Frustrating spins 7/2 on a 5-site fragment of the triangular lattice

All 5 sites have spin s = 7/2. H = Σ J Sᵢ·Sⱼ over 5 bonds:
J = 4 on 2–3, 3–4
J = 1 on 1–3, 4–5
J = x on 1–4
As x rises from 0, bound the first point x* at which the ground state's total spin changes.

Bounds are rounded outwards (lower ones down, upper ones up), and the intercepts and slopes of the states' lines are rounded up.

Write H = A + xB. For x ≤ 0, Lieb–Mattis applies to the sublattices {1,2,4} and {3,5}, of spins 3×7/2 = 21/2 and 2×7/2 = 7, so S = 7/2. Let E be the lowest energy with S = 7/2, and F that of the other 17 sectors. Certified diagonalization (<0.1 s) gives, at x = 0:
S | multiplets | energy ≥ | slope ⟨B⟩ ≤
1/2 | 80 | −120.269 | −1.518
3/2 | 154 | −125.471 | 2.348
5/2 | 216 | −130.758 | 6.812
7/2 | 260 | −136.210 | 11.686
9/2 | 280 | −134.615 | 11.316
11/2 | 280 | −132.559 | 10.946
13/2 | 264 | −129.965 | 10.639
The 11 sectors left out have energy ≥ −126.732.

Split B into solvable pieces:
  S₁·S₄ ≥ −(7/2)×(7/2 + 1) = −15.75
So B ≥ −15.75. By Weyl, F ≥ −134.615 − 15.75x while E's state at x = 0 gives E ≤ −136.209 + 11.686x, so x* ≥ 1.594/27.436 ≥ 0.0580.

E and F are concave, so they lie above their chords and below their states' lines ⟨A⟩ + x⟨B⟩. The spin holds while one of E's lines is under F's chords, and has changed once one of F's lines is under E's chords.
x = 2: E ≥ −139.502 with line −113.035 − 13.233x, and F ≥ −137.014 (S = 9/2) with line −112.531 − 12.241x.
  −136.209 + 11.686x minus F's chord is −1.594 at 0 and 24.177 at 2, so x* ≥ 2×1.594/25.771 ≥ 0.12.
x = 1: E ≥ −127.71 with line −121.099 − 6.61x, and F ≥ −127.049 (S = 5/2) with line −122.818 − 4.23x.
  −136.209 + 11.686x minus F's chord is −1.594 at 0 and 2.526 at 1, so x* ≥ 1×1.594/4.12 ≥ 0.38.
x = 0.5: E ≥ −130.513 with line −135.945 + 10.867x, and F ≥ −129.24 (S = 9/2) with line −134.108 + 9.739x.
  [0, 0.5] is safe: at worst, at 0.5, −130.511 < −129.240.
  −135.945 + 10.867x minus F's chord is −1.2715 at 0.5 and 1.971 at 1, so x* ≥ 0.5 + 0.5×1.2715/3.2425 ≥ 0.69.
x = 0.8: E ≥ −127.659 with line −132.785 + 6.41x, and F ≥ −126.939 (S = 9/2) with line −130.165 + 4.035x.
  [0.5, 0.8] is safe: at worst, where two of E's lines meet at 3.16/4.457, −128.240 < −127.637.
  [0.8, 1] is safe: at worst, where two of E's lines meet at 11.686/13.02, −127.031 < −126.993.
  −121.099 − 6.61x minus F's chord is −0.66 at 1 and 2.695 at 2, so x* ≥ 1 + 1×0.66/3.355 ≥ 1.19.
x = 1.5: E ≥ −133.0664 with line −114.5222 − 12.3627x, and F ≥ −131.2161 (S = 9/2) with line −115.1472 − 10.7125x.
  [1, 1.5] is safe: at worst, where two of E's lines meet at 6.5768/5.7527, −128.655 < −128.243.
  [1.5, 2] is safe: at worst, at 1.5, −133.066 < −131.217.

So S = 7/2 for every x up to 2, and x* is larger, if it exists. Classical spins start to cant near 0.800. Further diagonalization finds a ground state with S = 7/2 at x = 3, 5 and 10.